A one-dimensional cluster A₃B₃ with contact forces

The real line holds three bosons A of mass 3 and three bosons B of mass 4. H = Σpᵢ²/2mᵢ + Σgᵢⱼδ(xᵢ − xⱼ) over 15 pairs (ħ = 1), where g(AA) = −2, g(AB) = −1 and g(BB) = 1. Is A₃B₃ stable, and where is the bottom E of its spectrum?

Decimal bounds, including those on the margin of stability, are rounded outwards (lower ones down, upper ones up). Percentages come from the printed bounds.

A pair of reduced mass μ has the cusp exp(−κ|x|), with κ = −μg: κ(AA) = 2 × 3/2 = 3, κ(AB) = 1 × 12/7 = 12/7 and κ(BB) = −1 × 2 = −2. So A₂ is bound at −½ × 3 × 2 = −3 and AB is bound at −½ × 12/7 × 1 = −6/7.

Hall–Post: the internal kinetic energy is the sum of the pairs' relative ones with weights (mᵢ + mⱼ)/21, and each weight divides that pair's energy. Dropping the BB repulsion leaves E ≥ −3 × 3/(2/7) − 9 × (6/7)/(1/3) = −765/14 ≥ −54.6429.

Barta: E is at least the least Hψ/ψ of any positive ψ. The product ψ of the 15 cusps cancels every δ, and decays in each gap at the rate a = Σκ of the pairs spanning it. With vᵢ = −∂ᵢ ln ψ/mᵢ, the ten orderings up to reflection have
ordering | a | v | Hψ/ψ = −Σ½mv² | probability, rounded to sum to 1
AAABBB | 78/7, 114/7, 108/7, 44/7, 8/7 | −26/7, −12/7, 2/7, 16/7, 9/7, 2/7 | −274/7 | 0.0182
AABABB | 78/7, 114/7, 74/7, 44/7, 8/7 | −26/7, −12/7, 10/7, 10/7, 9/7, 2/7 | −250/7 | 0.0265
AABBAB | 78/7, 114/7, 74/7, 62/7, 8/7 | −26/7, −12/7, 10/7, 3/7, 18/7, 2/7 | −1942/49 | 0.0188
AABBBA | 78/7, 114/7, 74/7, 62/7, 78/7 | −26/7, −12/7, 10/7, 3/7, −4/7, 26/7 | −2494/49 | 0.0019
ABAABB | 78/7, 62/7, 74/7, 44/7, 8/7 | −26/7, 4/7, −4/7, 10/7, 9/7, 2/7 | −1390/49 | 0.0488
ABABAB | 78/7, 62/7, 74/7, 62/7, 8/7 | −26/7, 4/7, −4/7, 3/7, 18/7, 2/7 | −226/7 | 0.0346
ABABBA | 78/7, 62/7, 74/7, 62/7, 78/7 | −26/7, 4/7, −4/7, 3/7, −4/7, 26/7 | −2134/49 | 0.0036
ABBAAB | 78/7, 62/7, 74/7, 62/7, 8/7 | −26/7, 4/7, −3/7, 4/7, 18/7, 2/7 | −226/7 | 0.0346
BAAABB | 8/7, 62/7, 74/7, 44/7, 8/7 | −2/7, −18/7, −4/7, 10/7, 9/7, 2/7 | −838/49 | 0.4755
BAABAB | 8/7, 62/7, 74/7, 62/7, 8/7 | −2/7, −18/7, −4/7, 3/7, 18/7, 2/7 | −1030/49 | 0.3375
The least value, in AABBBA, proves E ≥ −2494/49 ≥ −50.8980. The probabilities go as 1/Πa, and averaging with their unrounded values gives E ≤ −21.5024.

The v need not be a gradient. Squaring ∂ᵢ + mᵢvᵢ proves E ≥ −max Σ½mv² whenever the separation speeds of two neighbours, before and after their exchange, add up to at least −2g: 4 for AA, 2 for AB and −2 for BB. The optimum rounds to this, with v reversed and negated in mirror images.
ordering | v | Σ½mv²
AAABBB | −3.19, −1.19, 0.81, 1.85, 0.85, 0 | 26.66245
AABABB | −3.29, −1.29, 0.52, 1.48, 1.4, 0.4 | 26.7987
AABBAB | −3.18, −1.18, 0.91, −0.09, 1.99, 0.97 | 26.75155
AABBBA | −2.87, −0.87, 1.35, 0.35, −0.65, 2.37 | 26.65105
ABAABB | −3.28, −0.61, −0.42, 1.58, 1.59, 0.59 | 26.6434
ABABAB | −3.23, −0.36, −0.45, 0.26, 2.25, 1.18 | 26.72605
ABABBA | −3.02, −0.06, −0.28, 0.72, −0.28, 2.79 | 26.67515
ABBAAB | −2.98, −0.01, −1.01, 0.28, 2.28, 1.32 | 26.761
BAAABB | −1.73, −2.4, −0.4, 1.6, 1.82, 0.82 | 26.6754
BAABAB | −1.56, −2.43, −0.43, 0.57, 2.35, 1.38 | 26.74425
In BAAABB, for instance, BA has −0.67 + 2.67 = 2 with ABAABB, AA has 2 × 2 = 4, AB has 0.22 + 1.78 = 2 with BAABAB and BB has 2 × (−1) = −2. Hence E ≥ −26.7987.

For an upper bound, let the rate in a gap depend freely on the two groups that it separates: a = 10.1 for A–A₂B₃, 4.1 for B–A₃B₂, 15 for A₂–AB₃, 11.2 for AB–A₂B₂, 9.2 for B₂–A₃B, 14.6 for A₃–B₃ and 12.9 for A₂B–AB₂.
ordering | probability | v | Σ½mv² | contacts Σga
AAABBB | 0.0678 | −101/30, −49/30, 2/15, 1.35, 1.275, 1.025 | 30.03 | −20.2 − 30 − 14.6 + 9.2 + 4.1 = −51.5
AABABB | 0.0767 | −101/30, −49/30, 0.525, 37/30, 1.275, 1.025 | 29.19 | −20.2 − 15 − 12.9 − 9.2 + 4.1 = −53.2
AABBAB | 0.0630 | −101/30, −49/30, 0.525, 0.425, 71/30, 1.025 | 32.42 | −20.2 − 15 + 12.9 − 11.2 − 4.1 = −37.6
AABBBA | 0.0256 | −101/30, −49/30, 0.525, 0.425, 0.275, 101/30 | 39.07 | −20.2 − 15 + 12.9 + 11.2 − 10.1 = −21.2
ABAABB | 0.1028 | −101/30, −0.275, −17/30, 37/30, 1.275, 1.025 | 25.27 | −10.1 − 11.2 − 25.8 − 9.2 + 4.1 = −52.2
ABABAB | 0.0844 | −101/30, −0.275, −17/30, 0.425, 71/30, 1.025 | 28.50 | −10.1 − 11.2 − 12.9 − 11.2 − 4.1 = −49.5
ABABBA | 0.0343 | −101/30, −0.275, −17/30, 0.425, 0.275, 101/30 | 35.15 | −10.1 − 11.2 − 12.9 + 11.2 − 10.1 = −33.1
ABBAAB | 0.0844 | −101/30, −0.275, −0.425, 17/30, 71/30, 1.025 | 28.50 | −10.1 + 11.2 − 12.9 − 22.4 − 4.1 = −38.3
BAAABB | 0.2531 | −1.025, −71/30, −17/30, 37/30, 1.275, 1.025 | 18.62 | −4.1 − 22.4 − 25.8 − 9.2 + 4.1 = −57.4
BAABAB | 0.2079 | −1.025, −71/30, −17/30, 0.425, 71/30, 1.025 | 21.85 | −4.1 − 22.4 − 12.9 − 11.2 − 4.1 = −54.7
The unrounded entries give E ≤ −25.1114, and sums of 3, 8 and 24 such functions, which lack in–out correlation between identical particles, give −25.1688, −25.3153 and −25.3711 (1.2 s).

Against E ≤ −25.3711, relative gaps are 115% for Hall–Post, 101% for Barta and 5.3% for the unrounded v, whose bound is −26.7099 (30 ms). Dropping the BB repulsion lowers that to −32.702. Uncertified, the optimum's multipliers (and the trial state) give probability 0.169 (0.235) to BAAABB, 0.142 (0.199) to BAABAB and 0.119 (0.104) to ABAABB, the trial state's three likeliest orderings, while ⟨δ⟩ is 4.78 (4.71) for AA, 3.17 (3.09) for AB and 1.24 (1.74) for BB.

The same bound on the fragments gives thresholds of at least −23.2788 for B + A₃B₂, at least −18.4616 for B₂ + A₃B, −12 for A₃ + B₃, at least −9.6429 for A + A₂B₃, at least −9.0079 for AB + A₂B₂, at least −7.6143 for A₂B + AB₂ and at least −5.1235 for A₂ + AB₃. So A₃B₃ is stable, by at least 2.0923, or about 8.2% of |E|.